An electron outside a charged metal sphere

The sphere has radius a = 60 and charge 2, and the electron has ℓ = 2. At height z, with the centrifugal term included, v = 0.25/z − 0.25/(z + 120) − 33/(z + 60)² + 2/(z + 60). In atomic units H = −½ d²/dz² + V on the continuum z > 0, with a hard wall at 0 and V = −v. Enclose E, the lowest level.

Bounds are rounded outwards (lower ones down, upper ones up). Gaps and percentages come from the printed numbers.

Near 0, v ≈ 0.25/z + 53/2400, and far out v ≈ 2/(z + 60) − 3/(z + 60)² + 108000/(z + 60)⁴.

The positive function ψ = z (z + 77)^(5.236) exp(−0.318z) has
  Hψ/ψ = V − 0.050562 + 0.25/z + 1.733048/(z + 77) − 11.089848/(z + 77)².
Interval arithmetic shows that this exceeds −0.0522 everywhere, so by Barta's theorem E does too.
Some values, each from the unrounded v:
z | z·v | V | Hψ/ψ
0.2 | 0.254 | −1.27 | −0.0520
0.6 | 0.263 | −0.439 | −0.0520
1 | 0.272 | −0.272 | −0.0520
3 | 0.314 | −0.105 | −0.0520
4 | 0.335 | −0.0837 | −0.0520
6 | 0.374 | −0.0624 | −0.0520
9 | 0.431 | −0.0479 | −0.0520
10 | 0.449 | −0.0449 | −0.0520
30 | 0.744 | −0.0248 | −0.0518

Temple's E ≥ ⟨H⟩ − variance/(ρ − ⟨H⟩) needs a floor ρ under all but one level. Counting nodes in a staircase below V gives ρ = −0.026. The trial φ = z (1 + 0.03z)exp(−0.28z) has Hφ = z (−0.0299 − 0.001176z)exp(−0.28z) + (V + 0.25/z)φ, so ⟨H⟩ ≈ 0.032341 − 0.084368 = −0.052027, the first term being kinetic, with variance 6.92e-9. Subtracting 6.92e-9/0.0260 gives E ≥ −0.05203.

Lehmann's and Ritz's bounds from z (1 + (α − 0.25)z)exp(−αz), with a geometric sequence of α chosen afresh in each row. The moments (uncertified) are Ritz's, and the variance is that of the mixture with the highest Temple bound. Gaps are relative to the binding at the best upper bound.
functions | first α | ratio | ⟨z⟩ | ⟨v⟩ | variance | lower | upper | gap/binding | seconds, given the α
1 | 0.28 | – | 5.87 | 0.0844 | 6.9e-9 | −0.05202765 | −0.05202737 | 5.4e-6 | 0.01
2 | 0.28 | 1.2 | 5.86 | 0.0845 | 7.0e-9 | −0.05202765 | −0.05202752 | 2.5e-6 | 0.02
3 | 0.24 | 1.2 | 5.85 | 0.0845 | 3.9e-10 | −0.0520276151 | −0.0520276127 | 4.6e-8 | 0.02

So −0.0520276151 ≤ E ≤ −0.0520276127. Half of the variance comes from z < 15 with one function, and from z < 18 with 3. Relative to the binding energy, the earlier lower bound falls short of the best upper one by 0.33% (Barta). The state is bound by about 1420 meV, 0.31 nm above the wall on average.

Some low levels:
level | lower | upper
1 | −0.052028 | −0.052027
2 | −0.025621 | −0.025620
3 | −0.018327 | −0.018326
4 | −0.014430 | −0.014428